Casimir inequalities for the spin-½ Heisenberg asymmetric sawtooth chain

Each cell n ∈ ℤ has spins aₙ and bₙ of length ½ (ħ = 1), and

H = Σₙ [2 aₙ·bₙ + 3 bₙ·aₙ₊₁ − aₙ·aₙ₊₁].

Bound the ground-state energy per cell, e, in exact rationals by adding angular momenta.

Bounds and percentage ranges are rounded outwards (lower ends down, upper ends up). The gap and percentages come from the printed bounds.

Averaged over n, let x = ⟨aₙ·bₙ⟩, y = ⟨bₙ·aₙ₊₁⟩ and z = ⟨aₙ·aₙ₊₁⟩, so that e = 2x + 3y − z. A block here is two groups of spins, with one coupling inside each and one between them. The pairs in a group of total length A add up to [A(A + 1) − Σs(s + 1)]/2, and groups of lengths A ≥ B have a scalar product in [−B(A + 1), AB]. A block's lowest level is a linear inequality on the means, and a linear program combines these.

Single bonds give x ≥ −3/4, y ≥ −3/4 and z ≤ 1/4, so e ≥ −3/2 − 9/4 − 1/4 = −4.

Blocks of three spins:
- b₁·(a₁ + a₂) ≥ −½×(1 + 1), so x + y ≥ −1 (the last optimum had −3/2).
Then e = 2(x + y) + y − z ≥ −2 − 3/4 − 1/4 = −3. An optimal point is x = −1/4, y = −3/4, z = 1/4. Such blocks of four, five or six gain nothing in x, y and z alone.

All two-group blocks of up to six among seven consecutive spins (ordered a₁, b₁, a₂, …), with 12 unknowns, stay at −3.

From above, take products of blocks in which two groups at full length are coupled to their least total spin. The projection theorem gives the moments, and a bond between blocks has their product. Periods of 1, 2, 3 and 4 cells were searched.
- Single spins, repeated every cell: point a₁ up and b₁ down. Then x = −1/4, y = −1/4 and z = 1/4, so e ≤ −3/2 = −1.5.
- Pairs, repeated every cell: couple b₁ with a₂ to a singlet, so that ⟨b₁·a₂⟩ = −3/4. Then x = 0, y = −3/4 and z = 0, so e ≤ −9/4 = −2.25.
- Up to five spins: nothing lower was found.

Numerically, weighted clusters of 13 spins certify e ≥ −2.5503 (1 s for the best cluster tried), and a matrix-product state of bond dimension 32 certifies e ≤ −2.5474 (0.4 s). The gap between the rational bounds −3 and −9/4 is 0.750, about 29% of |e| ≈ 2.5474. By the numerical bounds, the rational lower bound's own error is 59 to 61% of that gap.

The matrix-product state has x = −0.225, y = −0.646 and z = 0.159 (uncertified). Its excess over −3 is the sum of each inequality's slack times its multiplier:

inequality | slack | multiplier | product
x + y ≥ −1 | 0.129 | 2 | 0.258
y ≥ −3/4 | 0.104 | 1 | 0.104
z ≤ 1/4 | 0.091 | 1 | 0.091

These products, from the rounded means, add up to 0.453.